Proving the ground-state spin of a triangular prism as a hopping varies

The six sites have one orbital each, and the nine bonds are 1–2–3, 4–5–6, 1–3, 1–4, 2–5, 3–6 and 4–6. The Hamiltonian is H = −t Σ hᵢⱼ + U Σ nᵢ↑nᵢ↓, where hᵢⱼ = Σσ (c†ᵢσ cⱼσ + h.c.) hops along a bond. Here t = 1 and U = 4, so energies are in units of t.

Let H(λ) be this Hamiltonian with the hopping on 1–4, 2–5 and 3–6 multiplied by λ. E(S) is the finite model's lowest energy with six electrons and total spin S. Which spin is lowest at each point of 0.8 ≤ λ ≤ 1.6?

Lower bounds are rounded down, intervals where the spin is proved are rounded inwards, and those that contain a crossing outwards. Percentages come from the printed intervals.

Values on a grid prove nothing in between, but each E is a minimum of functions linear in λ, and so is concave. It therefore lies above the chord through any two lower bounds, between their points, and below the straight line ⟨H(λ)⟩ of any one trial state, whose slope is that state's hopping energy on the scaled bonds per unit λ. The lower bounds below come from verified Cholesky factorizations (the numbers of multiplets are 175 for S = 0 and 189 for S = 1; 0.2 s in all), and the lines from the lowest state at each point, rounded upwards.

λ | E(0) ≥ | line above E(0) | E(1) ≥ | line above E(1) | other spins ≥
0.8 | −3.3254 | −2.0786 − 1.5583λ | −3.4449 | −2.1023 − 1.678λ | −2.0312
1.05 | −3.8476 | −1.229 − 2.4938λ | −3.8785 | −2.0086 − 1.7808λ | −2.4359
1.09 | −3.9498 | −1.096 − 2.6181λ | −3.9500 | −1.9961 − 1.7925λ | −2.5037
1.2 | −4.2577 | −0.6739 − 2.9864λ | −4.1487 | −1.9645 − 1.82λ | −2.6934
1.6 | −5.7292 | 1.1651 − 4.3089λ | −5.2271 | 0.2795 − 3.4415λ | −3.4123

The lines above E(0) from λ = 1.2 and 1.6 meet at λ ≈ 1.39055, at a height of −4.8266. The nearest rival chord, under E(1), is at −4.6624 there and clears both ends too, so S = 0 on that whole interval. Between λ = 1.2 and 1.09, the chord under E(1) minus the line −0.6739 − 2.9864λ above E(0) goes from 0.10888 to −0.020924, which gives S = 0 from 1.2 down to 1.108. The points were chosen one at a time, each near the middle of a long stretch that was still open. Using every interval's chords and the lines from its two ends, they decide this much:

point added | proved | share of the range left open
0.8 and 1.6 | S = 1 on (0.8, 0.889); S = 0 on (1.359, 1.6) | 59%
1.2 | S = 1 on (0.8, 0.986); S = 0 on (1.112, 1.6) | 16%
1.05 | S = 1 on (0.8, 1.082); S = 0 on (1.095, 1.6) | 1.6%
1.09 | S = 1 on (0.8, 1.09012); S = 0 on (1.09034, 1.6) | 0.028%

The triplet and the singlet cross somewhere in 1.09012 ≤ λ ≤ 1.09034. At λ = 1.09 their lines' slopes are −1.7925 and −2.6181, so raising λ favours the singlet.